Casimir inequalities for a spin-(1, ½, 1) Heisenberg strip with three sites and two octagons per cell

Each cell n ∈ ℤ has spins aₙ, bₙ and cₙ of lengths 1, ½ and 1 (ħ = 1), and

H = Σₙ [aₙ·bₙ + bₙ·cₙ₊₁ + aₙ·cₙ + cₙ·aₙ₊₂].

Bound the ground-state energy per cell, e, in exact rationals by adding angular momenta.

Bounds and percentage ranges are rounded outwards (lower ends down, upper ends up). The gap and percentages come from the printed bounds.

Averaged over n, let x = ⟨aₙ·bₙ + bₙ·cₙ₊₁⟩/2, y = ⟨aₙ·cₙ⟩ and z = ⟨cₙ·aₙ₊₂⟩, so that e = 2x + y + z. A block here is two groups of spins, with one coupling inside each and one between them. The pairs in a group of total length A add up to [A(A + 1) − Σs(s + 1)]/2, and groups of lengths A ≥ B have a scalar product in [−B(A + 1), AB]. A block's lowest level, averaged over its images under the lattice's symmetries, is a linear inequality on the means, and a linear program combines these.

Single bonds give x ≥ −1, y ≥ −2 and z ≥ −2, so e ≥ −2 − 2 − 2 = −6.

Blocks of three spins:
- b₁·(a₁ + c₂) ≥ −½×(2 + 1), so x ≥ −3/4 (the last optimum had −1).
- c₁·(a₁ + a₃) ≥ −1×(2 + 1), so y + z ≥ −3 (was −4).
Then e = 2x + (y + z) ≥ −3/2 − 3 = −9/2 = −4.5. An optimal point is x = −3/4, y = −7/4, z = −5/4.

Blocks of four spins:
- a₃·(c₁ + b₃ + c₃) ≥ −1×(5/2 + 1), so x + y + z ≥ −7/2 (was −15/4).
Then e = x + (x + y + z) ≥ −3/4 − 7/2 = −17/4 = −4.25. An optimal point is x = −3/4, y = −7/4, z = −1. Such blocks of five or six gain nothing in x, y and z alone.

All two-group blocks of up to six among nine consecutive spins (ordered a₁, b₁, c₁, a₂, …), with 17 unknowns, stay at −17/4.

From above, take products of blocks in which two groups at full length are coupled to their least total spin. The projection theorem gives the moments, and a bond between blocks has their product. Periods of 1, 2 and 3 cells were searched.
- Single spins, repeated every two cells: point a₁, b₂, c₂ up and b₁, c₁, a₂ down. Then x = −1/2, y = −1 and z = −1, so e ≤ −3.
- Pairs: nothing lower was found.
- Up to five spins, repeated every two cells: couple a₁ + c₂ (spin 2) with b₁ to total spin 3/2, pointing up, so that, for example, ⟨a₁·b₁⟩ = −3/4, ⟨aᶻ₁⟩ = 9/10 and ⟨bᶻ₁⟩ = −3/10; likewise a₂ + c₃ with b₂, pointing down. Then x = −3/4, y = −81/100 and z = −81/100, so e ≤ −78/25 = −3.12.

Numerically, weighted clusters of 9 spins certify e ≥ −4.168 (0.2 s for the best cluster tried), and a matrix-product state of bond dimension 32 certifies e ≤ −3.859 (1 s). The gap between the rational bounds −17/4 and −78/25 is 1.13, about 29% of |e| ≈ 3.859. By the numerical bounds, the rational lower bound's own error is 7 to 35% of that gap.

The matrix-product state has x = −0.660, y = −1.277 and z = −1.261 (uncertified). Its excess over −17/4, which includes its own error, is the sum of each inequality's slack times its multiplier:

inequality | slack | multiplier | product
x ≥ −3/4 | 0.090 | 1 | 0.090
x + y + z ≥ −7/2 | 0.302 | 1 | 0.302

These products, from the rounded means, add up to 0.392.

With coupling J on the z bonds, e = 2x + y + Jz. Other blocks then matter too:
- a₁·(b₁ + c₁) ≥ −1×(3/2 + 1), so x + y ≥ −5/2.
- a₃·(c₁ + b₃) ≥ −1×(3/2 + 1), so x + z ≥ −5/2.

J | optimal x, y, z | e ≥
0 to 1 | −3/4, −7/4, −1 | −13/4 − J
1 to 2 | −3/4, −1, −7/4 | −5/2 − (7/4)J
2 to 4 | −1/2, −1, −2 | −2 − 2J